A two-dimensional donor with Rashba and Dresselhaus couplings, in a Zeeman field

In effective atomic units, H = ½p² + 2σ_xp_y − σ_yp_x − 0.1σ_z − 1/r, with Pauli matrices σ. The Rashba and Dresselhaus constants are 1.5 and 0.5, with x along [110]. Enclose E, the lowest level with J_z = L_z + σ_z/2 ≡ −1/2 mod 2, in the 2D continuum.

Bounds, including intermediate ones, are rounded outwards (lower ones down, upper ones up), and each ε up to which W ≥ 0 is proved is rounded down. Gaps and percentages come from the printed numbers.

Without the attraction, H₀ has the lowest band ½p² − √((2p_y)² + p_x² + 0.1²). At its minimum the spin makes an angle with the field whose cosine is 0.025, and the energy is E₀ = −2²/2 − 0.1²/8 = −2.00125.

Absorbing the coupling into a matrix gauge field costs at most (1 + 4)/2, so the diamagnetic inequality gives E ≥ −2 − 2.5 − 0.1 = −4.6. Giving 0.245p² to the attraction puts its lowest level in this sector, n = 1/2, at −2/0.49. Then the band of H₀ − 0.245p² starts at −2²/1.02 − 0.51·0.1²/8 ≥ −3.923. Together, E ≥ −8.005. From above, the trial function e^(−λr) with n, m, spin = 1/2, 0, ↓ has ⟨H⟩ = 0.5λ² − 2λ + 0.1, and λ = 2 gives E ≤ −1.9.

To prove E ≥ ε, show that H − ε has no negative eigenvalue. For a share t of the kinetic energy, write H − ε = [t(p² + λ²)/2 − 1/r] + W. The bracket is diagonal in the Sturmians, which are Coulomb functions with the common exponent λ and ⟨1/r⟩ = 1. Its entries are tλn − 1, with n = radial nodes + |m| + ½, so only the first few are negative. If W ≥ 0, then W ≥ WP(PWP)⁻¹PW for any projector P (Aronszajn), and with P on a few Sturmians that leaves a finite matrix. For one function φ, with w = ⟨s, Wφ⟩ on each Sturmian s, the determinant changes sign, so that one negative eigenvalue is lifted, if ⟨φ, Wφ⟩ + Σw²/(tλn − 1) < 0. Sturmians left out of a table have w = 0.

Take t = 0.4, λ = 3 and ε = −5.14. Then the band of H₀ − 0.2p² starts at −2²/1.2 − 0.6·0.1²/8 ≥ −3.33409. That is at least ε + tλ²/2 = −3.34, so W ≥ 0. For the single Sturmian φ with n, m, spin = 1/2, 0, ↓,
  Wφ = [0.9/r + 0.64 + 2σ_xp_y − σ_yp_x − 0.1σ_z]φ.
The table has each operator's element between s and φ at λ = 1. By scaling, w is their sum with the weights 0.64/3 ≈ 0.21333, 2, −1 and −0.1/3 ≈ −0.033333, plus 0.9 for s = φ.
s (n, m, spin) | overlap | σ_xp_y | σ_yp_x | σ_z | w | tλn − 1 | w²/(tλn − 1)
1/2, 0, ↓ | 1/2 | 0 | 0 | −1/2 | 1.0233 | −0.4 | −2.6179
3/2, 0, ↓ | −1/2 | 0 | 0 | 1/2 | −0.12333 | 0.8 | 0.019013
3/2, 1, ↑ | 0 | √2/4 | √2/4 | 0 | 0.35355 | 0.8 | 0.15625
3/2, −1, ↑ | 0 | −√2/4 | √2/4 | 0 | −1.0607 | 0.8 | 1.4064
The last column and ⟨φ, Wφ⟩ = 1.0233 add up to −0.013 < 0. That lifts the bracket's only negative entry, so E ≥ −5.14.

A mixture φ = Σ c·s does better, at t = 0.32, λ = 3 and ε = −4.41. Then the band of H₀ − 0.16p² starts at −2²/1.36 − 0.68·0.1²/8 ≥ −2.94203. That covers ε + tλ²/2 = −2.97. With ⟨X⟩ for ⟨s, Xφ⟩ at λ = 3,
  w = ⟨s, Wφ⟩ = 2.04·n·c − 0.09⟨1⟩ + 2⟨σ_xp_y⟩ − ⟨σ_yp_x⟩ − 0.1⟨σ_z⟩.
s (n, m, spin) | c | ⟨1⟩ | ⟨σ_xp_y⟩ | ⟨σ_yp_x⟩ | ⟨σ_z⟩ | w | tλn − 1 | w²/(tλn − 1)
1/2, 0, ↓ | 15 | 2.5000 | −1.7678 | 1.0607 | −2.5000 | 10.729 | −0.52 | −221.37
3/2, 0, ↓ | 0 | −2.5000 | 0 | 0 | 2.5000 | −0.025000 | 0.44 | 0.00142
3/2, 1, ↑ | −1 | −0.50000 | 5.3033 | 5.3033 | −0.50000 | 2.3383 | 0.44 | 12.426
3/2, −1, ↑ | 4 | 2.0000 | −5.3033 | 5.3033 | 2.0000 | −4.0499 | 0.44 | 37.277
5/2, 0, ↓ | 0 | 0 | 1.76777 | −1.06066 | 0 | 4.5962 | 1.4 | 15.089
5/2, 1, ↑ | 0 | 0.28868 | 0 | 0 | 0.28868 | −0.054849 | 1.4 | 0.00215
5/2, −1, ↑ | 0 | −1.1547 | 0 | 0 | −1.1547 | 0.21939 | 1.4 | 0.0344
5/2, 2, ↓ | 0 | 0 | −0.86603 | 0.86603 | 0 | −2.5981 | 1.4 | 4.8215
5/2, −2, ↓ | 0 | 0 | −3.4641 | −3.4641 | 0 | −3.4641 | 1.4 | 8.5714
Here Σ cw = 142.4 and the last column sums to −143.1. Their total is negative, so E ≥ −4.41.

Now P takes all Sturmians with n ≤ N. The upper bound is Rayleigh–Ritz's in the same shells, with its own λ, and both are checked in interval arithmetic.
N | functions | λ | t | lower | upper | gap/binding | seconds, given λ
1/2 | 1 | 3 | 0.4 | −5.14 | −1.9 | 1.5 | 0.009
3/2 | 4 | 3 | 0.32 | −4.39 | −3.83 | 0.26 | 0.009
5/2 | 9 | 3 | 0.3 | −4.214 | −4.095 | 0.055 | 0.009
9/2 | 25 | 3 | 0.295 | −4.1709 | −4.1667 | 0.0019 | 0.01
13/2 | 49 | 3 | 0.295 | −4.169444 | −4.169317 | 5.9e-5 | 0.02
19/2 | 100 | 3 | 0.29 | −4.16940146 | −4.16940079 | 3.1e-7 | 0.02
The binding energy obeys 2.16815079 ≤ E₀ − E ≤ 2.16815146, and relative gaps use its lower end. The earlier lower bounds fall short of the best upper one by 20% (diamagnetic inequality), 177% (shared kinetic energy), 45% (one-function projection) and 11% (mixture).

Perturbation theory from −2 adds 0.1 at first order, and −2.5 (|m| = 1) at second order. Its total, −4.400, is below the best lower bound by 11% of the binding energy.

Keeping only the lowest angular momenta, at N = 13/2 and the same λ, with t searched afresh:
max abs(m) | its weight in ψ at N = 19/2 (uncertified) | lower | upper
0 | 0.6271 | −5.13 | −1.8
1 | 0.3226 | −4.33 | −3.96
2 | 0.0410 | −4.195 | −4.130
3 | 0.0081 | −4.1732 | −4.1647
4 | 9.3e-4 | −4.16990 | −4.16849

At N = 13/2 and λ = 3, a small t leaves more Sturmians with tλn < 1, and a large t makes W ≥ 0 fail sooner:
t | 1/(tλ) | W ≥ 0 is proved up to ε = | lower
0.03 | 11.1 | −2.199 | none found
0.07 | 4.76 | −2.467 | −4.1711
0.2 | 1.67 | −3.401 | −4.16957
0.295 | 1.13 | −4.166 | −4.169444
0.58 | 0.575 | −7.373 | −7.38

The best Ritz function's moments (uncertified), with the first trial's in brackets, are ⟨1/r⟩ ≈ 4.19 (4.00), ⟨r⟩ ≈ 0.469 (0.500), ⟨σ_xp_y⟩ ≈ −1.88 (0), ⟨σ_yp_x⟩ ≈ 0.443 (0) and ⟨σ_z⟩ ≈ −0.338 (−1.00).

Other levels, bounded the same way:
sector | level | lower | upper | level − E ≥ | ≤
J_z ≡ 1/2 mod 2 | 1 | −4.2418 | −4.2417 | −0.0724 | −0.0722

Varying the Zeeman field:
Zeeman field | E₀ | binding at least | at most
0 | −2 | 2.2044 | 2.2045
0.05 | −2.000 | 2.1862 | 2.1863
0.1 | −2.00125 | 2.1681 | 2.1682
0.2 | −2.005 | 2.1317 | 2.1318
0.4 | −2.02 | 2.0590 | 2.0591